Weighted clusters for the spin-3/2 Heisenberg model on the diamond lattice

Spins 3/2 sit on the infinite diamond lattice. Its 3D cell has two sites (A1, A2), and A2(1,0,0) is A2 shifted by (1,0,0) cells. Each cell's four bonds are equivalent, with J = 1: A1–A2, A1–A2(1,0,0), A1–A2(0,1,0), A1–A2(0,0,−1).
H = Σ J Sᵢ·Sⱼ counts each bond once, with ħ = 1. Bound the ground-state energy per site, e.

Bounds are rounded outwards (lower ones down, upper ones up), and a tiny safety margin can shift even round values. Gaps and percentages come from the printed numbers.

Let c be the mean of ⟨S·S⟩ over the bonds. Then e = 2c. Adding angular momenta shows 4c ≥ −21/2 on a four-arm star (A1, A2, A2(1,0,0), A2(0,1,0), A2(0,0,−1)). Multiplying by 0.5 gives e ≥ −5.2500.

Any state bounds e from above. These repeat a unit along the given cell vectors, perhaps with commuting or disjoint gates on top, so that interval arithmetic can evaluate them on the infinite lattice.
optimized unit | repeated by | e ≤
two unentangled spins | (1,0,0) (0,1,0) (0,0,1) | −4.5 + 10⁻⁶
two spins with 4 commuting gates exp(−iθSᶻSᶻ), one a bond, in local axes | (1,0,0) (0,1,0) (0,0,1) | −4.8901
one 8-site cluster | (1,1,1) (1,−1,1) (1,−1,−1) | −4.7109
one 8-site cluster joined by four 2-site gates | (1,1,1) (1,−1,1) (1,−1,−1) | −4.8225

For Anderson's cluster bound, spread one cell's total coupling, 4 for c, over the matching terms in a cluster, to make an operator W. Averaged over its symmetry copies, ⟨W⟩ = 2e in the ground state, so e ≥ λ/2 for its lowest eigenvalue λ. The weights can be tuned, and other terms added with weights that cancel over equivalent places, since neither changes that average. These are three of 7 clusters tried with tuned weights, each the best trade-off of bound and simplicity in its size range:
I, A1 with its four neighbours: A1, A2, A2(1,0,0), A2(0,1,0), A2(0,0,−1)
II, a hexagon: A1, A2, A1(−1,0,0), A2(−1,1,0), A1(−1,1,0), A2(0,1,0)
III, a bond with its six neighbours: A1, A2, A1(−1,0,0), A1(0,−1,0), A1(0,0,1), A2(1,0,0), A2(0,1,0), A2(0,0,−1)

The table has certified lower bounds on e, with the number of free weights in brackets. The gap is from a row's best bound to the best trial state's energy, relative to that energy's magnitude, 4.8901.
cluster | sites | bonds | equal weights | tuned weights | added pair terms | added four-site terms | gap | seconds
I | 5 | 4 | −5.2501 | none free | none free | none free | 7.4% | <0.1
II | 6 | 6 | −5.7977 | none free | none free | none free | 19% | <0.1
III | 8 | 7 | −5.2928 | −5.2501 (1) | −5.2501 (4) | not run | 7.4% | 6
The 5 sites of I beat the 6 of II by 0.5476.

Number the sites of I from 1 to 5. Equal weights put 1 for c on 1–2, 1–3, 1–4, 1–5. For total Sᶻ = 5/2, 7/2, 9/2, 11/2, 13/2, W's lowest levels are −10.5000, −10.5000, −10.5000, −5.0000, 1.5000, and no other sector goes below the least of them. Interval Cholesky factorization proves W ≥ −10.5001, so e ≥ −5.2501.

No cluster here improves on the −5.2500 worked out above. So −5.2500 ≤ e ≤ −4.8901, which is 0.3901 to 0.7500 below the unentangled state's −4.5. Quantum Monte Carlo on 1024 sites at temperature 1/20 gives an uncertified −4.9506 ± 0.0008, 83% of the way from the lower bound to the upper.